Barta's bound for the Heisenberg model on a 15-site fragment of the square lattice

For 15 spins 1/2, H = Σ Sᵢ·Sⱼ over 18 bonds: the path 11–12–…–15, 1–2, 2–3, 2–7, 3–8, 4–5, 4–9, 5–6, 5–10, 7–8, 7–11, 8–12, 9–10, 9–14, 10–15. Bound the lowest energy E with total Sᶻ = 1/2, and the step from E to the lowest energy with Sᶻ = 3/2.

Bounds are rounded outwards (lower ones down, upper ones up) unless marked “about”. Errors and the step's range come from the printed bounds.

Rotating the sublattice {2,5,8,9,11,13,15} by π about z (Marshall) makes every exchange element −1/2, so E ≥ min Hψ/ψ for any ψ > 0 on the 6435 configurations with 7 spins down. By Lieb–Mattis the ground state has spin (8 − 7)/2 = 1/2, so E is its energy. If a counts antiparallel bonds, ψ = 1 has Hψ/ψ = 4.5 − a. As a is at most 18 and averages 18×2×7×8/(15×14) = 48/5, −13.5 ≤ E ≤ −5.100.

Take ψ = tᵃ with t = 1.33. Exchanging an antiparallel bond's spins adds −½t^(the change in a) to the diagonal energy. The worst configuration at each a:
a | configurations | down spins of the worst | Hψ/ψ
18 | 1 | {2,5,8,9,11,13,15} | −4.5 − ½(2t⁻² + 10t⁻³ + 6t⁻⁴) ≥ −8.150
17 | 4 | {2,4,6,8,10,11,14} | −4 − ½(2t⁻¹ + 3t⁻² + 7t⁻³ + 5t⁻⁴) ≥ −7.887
16 | 12 | {1,3,5,7,10,12,14} | −3.5 − ½(t + 2 + t⁻¹ + 2t⁻² + 7t⁻³ + 3t⁻⁴) ≥ −8.074
15 | 46 | {2,5,8,9,10,11,13} | −3 − ½(t³ + 2 + 3t⁻¹ + t⁻² + 5t⁻³ + 3t⁻⁴) ≥ −8.129
14 | 129 | {2,5,7,9,11,13,15} | −2.5 − ½(t⁴ + 2t + 1 + t⁻¹ + t⁻² + 5t⁻³ + 3t⁻⁴) ≥ −8.096
13 | 290 | {1,5,7,8,10,12,14} | −2 − ½(t³ + t + 4 + 4t⁻¹ + t⁻² + 2t⁻³) ≥ −8.053
12 | 574 | {2,5,7,8,9,10,13} | −1.5 − ½(2t³ + 4 + 6t⁻¹) ≥ −8.109
11 | 992 | {2,5,7,9,10,11,13} | −1 − ½(t⁴ + t³ + 2t + 3 + 4t⁻¹) ≥ −8.075
10 | 1293 | {2,5,7,10,11,13,15} | −0.5 − ½(2t⁴ + 4t + 2 + 2t⁻¹) ≥ −8.041
9 | 1242 | {2,4,6,7,9,11,14} | −½(2t⁴ + t³ + 4t + 2) ≥ −7.966
8 | 921 | {2,4,7,9,11,13,14} | 0.5 − ½(2t⁴ + 2t³ + 3t + 1) ≥ −7.477
7 | 562 | {1,2,4,7,9,11,14} | 1 − ½(2t⁴ + 3t³ + 2t) ≥ −6.988
6 | 235 | {3,4,5,6,8,12,13} | 1.5 − ½(2t⁴ + 4t³) ≥ −6.335
5 | 94 | {1,2,4,5,6,7,11} | 2 − ½(2t⁴ + 3t³) ≥ −4.658
4 | 28 | {7,8,11…15} | 2.5 − ½(2t⁴ + 2t³) ≥ −2.982
3 | 8 | {2,3,6,7,8,11,12} | 3 − ½(t³ + 2t²) ≥ 0.054
2 | 2 | {2,3,7,8,11,12,13} | 3.5 − ½(t³ + t²) ≥ 1.439
1 | 2 | {1,2,3,7,8,11,12} | 4 − ½(t³) ≥ 2.823
So E ≥ −8.150. Raising t worsens the row a = 12, and lowering it a = 18. Numerically, those values of a hold 14% and 9.6% of the true state's weight.

For comparison, H is the sum of the stars of 2 and 3 bonds around {2,5,8,9,11,13,15}, with the minima −(2 + 2)/4 and −(3 + 2)/4, so E ≥ −3×1 − 4×1.25 = −8.

The eigenvector certifies −7.28606 ≤ E ≤ −7.28605. Barta's and Rayleigh's bounds, each optimized, with parameters counted after symmetry and errors relative to that upper end:
  tᵃ (1 parameter): −8.121 (11%) and −6.889 (5.4%)
  a factor per bond and site (16 parameters, 0.1 s): −7.793 (7.0%) and −7.004 (3.9%)
  + pairs at distance 2 (27 parameters, 0.3 s): −7.697 (5.6%) and −7.127 (2.2%)
  + all pairs (55 parameters, 2 s): −7.547 (3.6%) and −7.250 (0.49%)
Rayleigh's best t is about 1.499, and at its unrounded value Barta's bound is about −10.7.

With 6 spins down, such functions give [−7.135, −6.9231]. So by them alone the step lies between −7.135 + 7.25 = 0.115 and −6.9231 + 7.547 = 0.6239. That sector's eigenvector certifies [−6.92869, −6.92868], and the two eigenvectors narrow the difference to [0.35736, 0.35738].